A quantum dot of 23 unit cubes in four layers

Layer 1:
· · · · · ·
· · · · · ·
· A B · · ·
· · C · · ·

Layer 2:
· · · · D ·
· · E F G H
I J K L · ·
· M N · · ·

Layer 3:
· · · · · ·
· · O · P Q
R · S T U ·
· · V · · ·

Layer 4:
· · · · · ·
· · · · W ·
· · · · · ·
· · · · · ·

Layers are stacked along z, with x to the right and y up the page. Bound the lowest eigenvalue λ of the continuum −∇² in the union of A to W, with ψ = 0 on its surface. How much does λ rise when one cube is removed?

Bounds, including those on each rise, are rounded outwards (lower ones down, upper ones up). Gaps and rises come from the printed bounds.

Enlarging the dot lowers λ, so the enclosing 6×4×4 box gives λ ≥ π²(1/36 + 1/16 + 1/16) ≥ 1.507. The ball of the same volume 23, with a radius just under 1.7642, lies lower too (Faber–Krahn), so λ ≥ π²/1.7642² ≥ 3.171. Along a wall-to-wall chord of length ℓ, the kinetic energy is at least π²/ℓ² per unit probability. Summed over the axis-parallel chords through a point, 1/ℓ² is 1/16 + 1/9 + 1/9 = 41/144 in K; 1/9 + 1/9 + 1/9 = 1/3 in S; 1/16 + 1/9 + 1/4 = 61/144 in E and G; 1/9 + 1/9 + 1/4 = 17/36 in N; 1/16 + 1/4 + 1/4 = 9/16 in J and L; 1/9 + 1/4 + 1/4 = 11/18 in B and P; and no less in A, C, D, F, H, I, M, O, Q, R, T, U, V and W. So λ ≥ 41π²/144 ≥ 2.810.

A plane section, which costs at least its own lowest level (certified separately), can replace two of the chords. Each cube then pays for its section and for the chord normal to it.

normal | sections and their lower bounds | a cheapest cube | λ ≥
x | BCEKNOSV 2.72; DGPUW 7.68; AJM, FLT 9.58; HQ, IR 12.33 | E: 2.72 + π²/16 | 3.33
y | ABIJKLRSTU 3.54; EFGHOPQW 4.47; CMNV 8.10; D 19.73 | K: 3.54 + π²/9 | 4.63
z | DEFGHIJKLMN 3.54; OPQSTUV 7.89; ABC 9.58; R, W 19.73 | G: 3.54 + π²/9 | 4.63

The inscribed 1×2×3 box BCKNSV gives λ ≤ 49π²/36 ≤ 13.44. A better trial state mixes the normalized ground states of four boxes, each extended by zero: u₁ on BCKNSV (1×2×3, level 13.44), u₂ on ABJK (2×1×2, level 14.81), u₃ on JKMN (2×2×1, level 14.81) and u₄ on KLST (2×1×2, level 14.81). Where they overlap, (∫uᵢuⱼ, ∫∇uᵢ·∇uⱼ) is (0.291, 1.77) for u₁u₂ and u₁u₄; (0.429, 2.60) for u₁u₃; (0.360, 2.67) for u₂u₃; (0.101, 0.500) for u₂u₄; (0.114, 0.283) for u₃u₄. These are rounded to the safe side, and ψ = 10u₁ + 6u₂ + 7u₃ + 5u₄ has ∫ψ² ≥ 378.36 and ∫|∇ψ|² ≤ 4000.59, so λ ≤ 10.58.

Hersch's method gives each shared face its own number p, and adds p∫ψ² over that face to the energy on one side and −p∫ψ² on the other, which changes nothing in total. Each cube then separates into intervals with these Robin coefficients at their ends (∞ at walls), and λ is at least the lowest cube's level. The table gives each interval's two coefficients and its ground state, with rounded constants and coordinates measured within the cube, and adds up the exact levels, each rounded down.

cube | x ends: ground state | y | z | level ≥
A | (∞, −1.3): sinh(0.978x) | (∞, ∞): sin(πy) | (∞, −1.6): sinh(1.43z) | −0.96 + 9.86 − 2.04 = 6.86
B | (1.3, ∞): sin(2.12(1−x)) | (1.5, ∞): sin(2.17(1−y)) | (∞, −1.6): sinh(1.43z) | 4.49 + 4.72 − 2.04 = 7.17
C | (∞, ∞): sin(πx) | (∞, −1.5): sinh(1.29y) | (∞, −1.4): sinh(1.14z) | 9.86 − 1.66 − 1.31 = 6.89
D | (∞, ∞): sin(πx) | (−3.6, ∞): sinh(3.59(1−y)) | (∞, ∞): sin(πz) | 9.86 − 12.93 + 9.86 = 6.79
E | (∞, 1.4): sin(2.15x) | (−1.7, ∞): sinh(1.55(1−y)) | (∞, 1.5): sin(2.17z) | 4.61 − 2.42 + 4.72 = 6.91
F | (−1.4, 1.9): sinh(1.37(1−x) + 0.91) | (−1.3, ∞): sinh(0.978(1−y)) | (∞, ∞): sin(πz) | −1.89 − 0.96 + 9.86 = 7.01
G | (−1.9, 1.7): cosh(1.90(1−x) + 1.4) | (∞, 3.6): sin(2.53y) | (∞, 1.1): sin(2.06z) | −3.63 + 6.39 + 4.24 = 7.00
H | (−1.7, ∞): sinh(1.55(1−x)) | (∞, ∞): sin(πy) | (∞, −1.2): sinh(0.790z) | −2.42 + 9.86 − 0.63 = 6.81
I | (∞, −3): sinh(2.98x) | (∞, ∞): sin(πy) | (∞, 3.6): sin(2.53z) | −8.91 + 9.86 + 6.39 = 7.34
J | (3, −1.6): sinh(1.56x + 0.57) | (1.3, ∞): sin(2.12(1−y)) | (1.6, ∞): sin(2.20(1−z)) | −2.42 + 4.49 + 4.83 = 6.90
K | (1.6, 1.5): cos(1.56x − 0.80) | (1.1, 1.7): cos(1.49y − 0.64) | (1.6, 1.1): cos(1.47z − 0.83) | 2.44 + 2.21 + 2.16 = 6.81
L | (−1.5, ∞): sinh(1.29(1−x)) | (∞, 1.3): sin(2.12y) | (∞, 1): sin(2.03z) | −1.66 + 4.49 + 4.11 = 6.94
M | (∞, −1.6): sinh(1.43x) | (∞, −1.3): sinh(0.978y) | (∞, ∞): sin(πz) | −2.04 − 0.96 + 9.86 = 6.86
N | (1.6, ∞): sin(2.20(1−x)) | (∞, −1.1): sinh(0.553y) | (1.4, 1.5): cos(1.52z − 0.74) | 4.83 − 0.31 + 2.31 = 6.83
O | (∞, ∞): sin(πx) | (−1.4, ∞): sinh(1.14(1−y)) | (−1.5, ∞): sinh(1.29(1−z)) | 9.86 − 1.31 − 1.66 = 6.89
P | (∞, 2.7): sin(2.41x) | (−0.3, ∞): sin(1.35(1−y)) | (−1.1, 3.6): sinh(0.903(1−z) + 0.26) | 5.81 + 1.82 − 0.82 = 6.81
Q | (−2.7, ∞): sinh(2.67(1−x)) | (∞, ∞): sin(πy) | (1.2, ∞): sin(2.09(1−z)) | −7.16 + 9.86 + 4.37 = 7.07
R | (∞, ∞): sin(πx) | (∞, ∞): sin(πy) | (−3.6, ∞): sinh(3.59(1−z)) | 9.86 + 9.86 − 12.93 = 6.79
S | (∞, 1.7): sin(2.22x) | (1.4, 1.4): cos(1.50y − 0.75) | (−1.1, ∞): sinh(0.553(1−z)) | 4.94 + 2.25 − 0.31 = 6.88
T | (−1.7, 2.5): sinh(1.68(1−x) + 0.81) | (∞, ∞): sin(πy) | (−1, ∞): (1−z) | −2.82 + 9.86 = 7.04
U | (−2.5, ∞): sinh(2.46(1−x)) | (∞, 0.3): sin(1.74y) | (∞, ∞): sin(πz) | −6.08 + 3.03 + 9.86 = 6.81
V | (∞, ∞): sin(πx) | (∞, −1.4): sinh(1.14y) | (−1.5, ∞): sinh(1.29(1−z)) | 9.86 − 1.31 − 1.66 = 6.89
W | (∞, ∞): sin(πx) | (∞, ∞): sin(πy) | (−3.6, ∞): sinh(3.59(1−z)) | 9.86 + 9.86 − 12.93 = 6.79

Hence λ ≥ 6.79, set by D, R and W, which beats the planes' 4.63. Subdividing tightens this. Each row below uses the optimal p on its grid for the lower bound, and Rayleigh–Ritz with piecewise triquadratic functions for the upper one. Graded parts grow as 1:3:5 from both ends.

parts per side | numbers p | functions | lower | upper | gap/upper | time
1 | 31 | 62 | 6.89 | 8.37 | 18% | 20 ms
2 equal | 400 | 924 | 7.24 | 8.15 | 11% | 90 ms
4 equal | 3808 | 9464 | 7.59 | 8.06 | 5.8% | 1.1 s
4 graded | 3808 | 9464 | 7.71 | 8.02 | 3.9% | 1.4 s
6 graded | 13536 | 34452 | 7.84 | 8.01 | 2.1% | 9.9 s

Removing a cube can only raise λ. The same method encloses the new level, here for seven of the cubes, favouring the well-occupied ones, beside the (uncertified) probability that each held before. Rises are measured from [7.84, 8.01].

removed | probability | lower | upper | rise
B | 5.3% | 8.69 | 9.00 | 8.4% to 15%
J, which cuts off IR | 6.6% | 8.87 | 9.17 | 10% to 17%
K | 43% | 12.39 | 12.77 | 54% to 63%
N | 11% | 9.26 | 9.60 | 15% to 23%
S | 11% | 9.25 | 9.58 | 15% to 23%
T | 2.2% | 8.26 | 8.58 | 3.1% to 9.5%
V | 1.8% | 8.23 | 8.57 | 2.7% to 9.4%